A one-dimensional cluster ABC with contact forces

The real line holds one particle A of mass 5, one particle B of mass 4 and one particle C of mass 1. H = Σpᵢ²/2mᵢ + Σgᵢⱼδ(xᵢ − xⱼ) over three pairs (ħ = 1), where g(AB) = 0, g(AC) = −1 and g(BC) = −1. Is ABC stable, and where is the bottom E of its spectrum?

Decimal bounds, including those on the margin of stability, are rounded outwards (lower ones down, upper ones up). Percentages come from the printed bounds.

A pair of reduced mass μ has the cusp exp(−κ|x|), with κ = −μg: κ(AB) = 0 × 20/9 = 0, κ(AC) = 1 × 5/6 = 5/6 and κ(BC) = 1 × 4/5 = 4/5. So AC is bound at −½ × 5/6 × 1 = −5/12 and BC is bound at −½ × 4/5 × 1 = −2/5.

Hall–Post: the internal kinetic energy is the sum of the pairs' relative ones with weights (mᵢ + mⱼ)/10, and each weight divides that pair's energy. That gives E ≥ −(5/12)/(3/5) − (2/5)/(1/2) = −269/180 ≥ −1.4945.

Barta: E is at least the least Hψ/ψ of any positive ψ. The product ψ of the three cusps cancels every δ, and decays in each gap at the rate a = Σκ of the pairs spanning it. With vᵢ = −∂ᵢ ln ψ/mᵢ, the three orderings up to reflection have
ordering | a | v | Hψ/ψ = −Σ½mv² | probability
ABC | 5/6, 49/30 | −1/6, −1/5, 49/30 | −5/72 − 2/25 − 2401/1800 = −89/60 | 12/49
ACB | 5/6, 4/5 | −1/6, 1/30, 1/5 | −5/72 − 1/1800 − 2/25 = −3/20 | 1/2
BAC | 4/5, 49/30 | −1/5, −1/6, 49/30 | −2/25 − 5/72 − 2401/1800 = −89/60 | 25/98
The least value, in ABC and BAC, proves E ≥ −89/60 ≥ −1.4834. The probabilities go as 1/Πa, and averaging gives E ≤ −49/60 ≤ −0.8166.

The v need not be a gradient. Squaring ∂ᵢ + mᵢvᵢ proves E ≥ −max Σ½mv² whenever the separation speeds of two neighbours, before and after their exchange, add up to at least −2g: 0 for AB, 2 for AC and 2 for BC. The optimum rounds to this, with v reversed and negated in mirror images.
ordering | v | Σ½mv²
ABC | −0.14, −0.17, 1.36 | 1.0316
ACB | −0.44, 0.06, 0.53 | 1.0476
BAC | −0.17, −0.14, 1.36 | 1.0316
In BAC, for instance, BA has 0.03 − 0.03 = 0 with ABC and AC has 1.5 + 0.5 = 2 with BCA. Hence E ≥ −1.0476.

For an upper bound, let the rate in a gap depend freely on the two groups that it separates: a = 1.3 for A–BC, 1.3 for B–AC and 1.5 for C–AB.
ordering | probability, rounded to sum to 1 | v | Σ½mv² | contacts Σga
ABC | 0.3171 | −0.26, −0.05, 1.5 | 1.299 | −1.5
ACB | 0.3658 | −0.26, 0, 0.325 | 0.3803 | −1.3 − 1.3 = −2.6
BAC | 0.3171 | −0.325, −0.04, 1.5 | 1.340 | −1.5
The unrounded entries give E ≤ −0.9264, and sums of 3, 8 and 24 such functions give −0.9445, −0.9534 and −0.9549 (0.59 s).

Against E ≤ −0.9549, relative gaps are 57% for Hall–Post, 55% for Barta and 8.4% for the unrounded v, whose bound is −1.0355 (8 ms). Uncertified, the optimum's multipliers (and the trial state) give probability 0.385 (0.343) to BAC, 0.241 (0.329) to ACB and 0.374 (0.328) to ABC, while ⟨δ⟩ is 0.52 (0.75) for AB, 1.05 (0.97) for AC and 1.02 (0.94) for BC.

Thresholds are −5/12 for B + AC, −2/5 for A + BC and 0 for C + AB. So ABC is stable, by at least 0.5382 and at most 0.6189, against B + AC.